Temple and Schur bounds for Cr₄Ni as a square pyramid

Sites 1, 2, 3, 4 are Cr³⁺ (s = 3/2); site 5 is Ni²⁺ (s = 1). H = Σ J Sᵢ·Sⱼ over 8 bonds (model values, cm⁻¹):
J = 16 on 1–5, 2–5, 3–5, 4–5
J = 8 on 1–2, 3–4
J = 6 on 1–4, 2–3
Bound E(S), the lowest energy of total spin S, and find the ground state's spin.

Bounds are rounded outwards (lower ones down, upper ones up), and the terms of Schur's sum are rounded up. Errors and differences come from the printed numbers.

With S(…) summing spins, H is H₀ = 6 S(1,3)·S(2,4) + 16 S(1,2,3,4)·S₅ plus V = 2 S₁·S₂ + 2 S₃·S₄. If S(1,3), S(2,4) and S(1,2,3,4) have spins a, b and c, H₀ has Kambe's levels ε = −3 a(a+1) − 3 b(b+1) − 5 c(c+1) + 8 S(S+1) − 16. Piece by piece,
  2 S₁·S₂ ≥ −2×(3/2)×(3/2 + 1) = −7.5
  2 S₃·S₄ ≥ −2×(3/2)×(3/2 + 1) = −7.5
So V ≥ −7.5 − 7.5 = −15.

By Weyl, a sector's nth level is at least its nth ε − 15; ρ is this bound for n = 2. Its first Kambe state has ⟨H⟩ = η ≥ E, where each bond of V adds J × projection factors × the dot product of the groups it joins. V's squared elements w to other states follow from 6j symbols, and only nonzero ones are listed. Temple gives E ≥ η − Σw/(ρ − η) if η < ρ. The Schur complement gives E ≥ L if L < ρ and Σ w/(ε − 15 − L) ≤ η − L.

S = 1, 24 multiplets: (a, b, c) = (3, 3, 2) at ε = −102, (2, 3, 2) at −84, (3, 2, 2) at −84, (3, 3, 1) at −82, …
  η = −102 + 2×(1/2)×(1/2)×(−9) + 2×(1/2)×(1/2)×(−9) = −111, and ρ = −99.
  To (2, 2, 2) at −66: w = (2 + 2)²×27/50 = 8.64
  Temple: E ≥ −111 − 8.64/12 ≥ −111.720.
  Schur: L = −111.286 works, as 8.64/30.286 ≤ 0.2853 ≤ 0.286.

S = 0, 9 multiplets: (a, b, c) = (3, 3, 1) at ε = −98, (2, 3, 1) at −80, (3, 2, 1) at −80, (2, 2, 1) at −62, …
  η = −98 + 2×(1/2)×(1/2)×(−11) + 2×(1/2)×(1/2)×(−11) = −109, and ρ = −95.
  To (2, 2, 1) at −62: w = (2 + 2)²×7/10 = 11.2
  Temple: E ≥ −109 − 11.2/14 ≥ −109.800.
  Schur: L = −109.347 works, as 11.2/32.347 ≤ 0.3463 ≤ 0.347.

S = 2, 30 multiplets: (a, b, c) = (3, 3, 3) at ε = −100, (2, 3, 3) at −82, (3, 2, 3) at −82, (3, 3, 2) at −70, …
  η = −100 + 2×(1/2)×(1/2)×(−6) + 2×(1/2)×(1/2)×(−6) = −106, and ρ = −97.
  To (2, 2, 3) at −64: w = (2 + 2)²×27/80 = 5.4
  Temple: E ≥ −106 − 5.4/9 ≥ −106.600.
  Schur: L = −106.199 works, as 5.4/27.199 ≤ 0.1986 ≤ 0.199.

Diagonalization certifies −111.205934 ≤ E(1) ≤ −111.205933. Errors from that upper end, relative to η − E ≈ −111 + 111.205933 = 0.205933, with Schur and Ritz keeping the lowest Kambe states exactly:
  Weyl: ≥ −117 (2814%)
  Temple: ≥ −111.720 (250%)
  1 to 3 states: ≥ −111.286 (39%), ≤ −111 (100%)
  7 states: ≥ −111.286 (39%), ≤ −111.000 (100%)
  10 states: ≥ −111.20620 (0.13%), ≤ −111.20498 (0.46%)
  16 states: ≥ −111.205934 (<0.01%), ≤ −111.205933 (<0.01%)
Second-order perturbation theory, −111 − 8.64/36 ≈ −111.240, is too low by 17% of η − E.

For other spins Weyl gives E(3) ≥ −107 from (3, 3, 4), E(4) ≥ −93 from (3, 3, 5), E(5) ≥ −73 from (3, 3, 6), and no less for the rest. So S = 1 is lowest, by between −109.347 + 111.205933 = 1.858933 and −109 + 111.205934 = 2.205934 cm⁻¹.